Enclosing the natural occupation numbers of uracil

Uracil, C₄H₄N₂O₂, is the planar ring NH–C(O)–NH–C(O)–CH–CH, numbered 1 to 6 in that order, with O7 on C2 and O8 on C4. The ring atoms lie on a circle in the yz plane, with z pointing from its centre to N1 and numbers increasing from +z towards +y, and outside bonds are radial. It has N1–C2 = 1.39, C2–N3 = 1.39, N3–C4 = 1.40, C4–C5 = 1.47, C5–C6 = 1.36, C6–N1 = 1.37, C2–O7 = 1.22, C4–O8 = 1.22, N–H = 1.01 and C–H = 1.09 Å. Ĥ is the Coulomb Hamiltonian of 10 π electrons (48 more are frozen) in 8 orbitals: π₁² π₂² π₃² π₄² π₅² of Hartree–Fock (RHF) in cc-pVDZ, and the 3 virtual π combinations closest to the STO-3G space. Its rounded integrals define a finite-basis problem, not the continuum one. Energies are in mEh, with totals counted from E(RHF) = −412.495 Eh. The Fock levels are π₁ −660 (25% on C2), π₂ −562 (30% on O8), π₃ −518 (25% on O7), π₄ −424 (44% on N3), π₅ −358 (44% on C5), π₆ 184 (41% on C6), π₇ 247 (48% on C2) and π₈ 386 (28% on C4). Percentages are uncertified weights of orbitals on atoms and, below, of vectors in excitations i → a of the RHF determinant (only the largest are listed).

ψ is the lowest of 1176 ¹A′ states (in Cs), and n₁ ≥ … ≥ n₈ are the eigenvalues of its spin-summed one-electron density matrix. Given sharp floors L under its energy and β under the next level, bound them from the energies E and occupations of trial states φ: configuration interaction truncated by excitation rank. Bounds are rounded outwards. Widths are taken from the printed bounds; other table entries, intermediate steps and diagnostics use unrounded values.

As an exception, sums of occupations come from their rounded bounds. The margin (±) from Weyl's inequality is rounded up.

The second ¹A′ level (78% π₅ → π₆), rounded down, is β = 251. A verified Cholesky factorization of Ĥ − β plus a rank-one term proves that only ψ lies below it (this step needs the whole matrix, and is not timed below). A converged Temple bound gives L ≈ −65.566. By Eckart, the angle between φ and ψ has sin²θ ≤ (E − L)/(β − L). Half of any orbital's occupation is a probability, sin²α, and no measurement separates two states by more than their angle, so α moves by at most θ. By min–max this holds for each n_k.

CISD lies 3.1397 above L, so θ ≤ arcsin √(3.1397/316.566) ≈ 0.09976. Its n₆ = 0.0573 has α = 0.1700, so ψ's lies between 2 sin²(0.1700 − θ) and 2 sin²(0.1700 + θ), in [0.009, 0.143]. Its n₅ = 1.9485 has α = 1.4096, so ψ's lies between 2 sin²(1.4096 − θ) and 2 sin²(1.4096 + θ), in [1.866, 1.993]. Weyl's inequality with the trace distance gives only n₆ = 0.0573 ± 0.200, which does not even prove it positive. The last column divides by the uncertified true n₆ = 0.0660.
φ | dimension | ms to find φ | E − L | θ ≤ | true θ (uncertified) | n₅ of φ | of ψ | n₆ of φ | of ψ | width/n₆
RHF | 1 | <0.1 | 65.6 | 0.473 | 0.28 | 2 | [1.585, 2] | 0 | [0, 0.415] | 6.3
CISD | 136 | 2 | 3.14 | 0.0998 | 0.046 | 1.9485 | [1.866, 1.993] | 0.0573 | [0.009, 0.143] | 2.0
CISDT | 466 | 25 | 2.55 | 0.0900 | 0.040 | 1.9473 | [1.874, 1.990] | 0.0587 | [0.013, 0.135] | 1.8
CISDTQ | 901 | 150 | 0.0372 | 0.0109 | 0.0037 | 1.9405 | [1.932, 1.948] | 0.0659 | [0.058, 0.074] | 0.24
CISDTQ5 | 1126 | 310 | 0.0238 | 0.00868 | 0.0029 | 1.9405 | [1.934, 1.947] | 0.0659 | [0.059, 0.073] | 0.21

With CISDTQ5's θ ≤ 0.00868:
occupation | φ's natural orbital | in φ | α | in ψ
n₁ | 74% π₁ | 1.9942 | 1.5170 | [1.9922, 1.9960]
n₂ | 42% π₂ | 1.9924 | 1.5091 | [1.9901, 1.9944]
n₃ | 44% π₃ | 1.9689 | 1.4459 | [1.9645, 1.9731]
n₄ | 40% π₄ | 1.9599 | 1.4287 | [1.9548, 1.9647]
n₅ | 80% π₅ | 1.9405 | 1.3974 | [1.934, 1.947]
n₆ | 97% π₆ | 0.0659 | 0.1826 | [0.059, 0.073]
n₇ | 87% π₇ | 0.0454 | 0.1513 | [0.040, 0.051]
n₈ | 87% π₈ | 0.0327 | 0.1283 | [0.0284, 0.0373]

The weak occupations, from n₆ on, add up to [0.127, 0.162], while 10 less the others gives [0.124, 0.165]. Between 0.02 and 1.98, a common rule for choosing active orbitals, lie n₃ to n₈, and provably no others. Lowering L by 0.1 would widen n₆ to [0.052, 0.081], by 1 to [0.031, 0.113] and by 10 to [0, 0.247].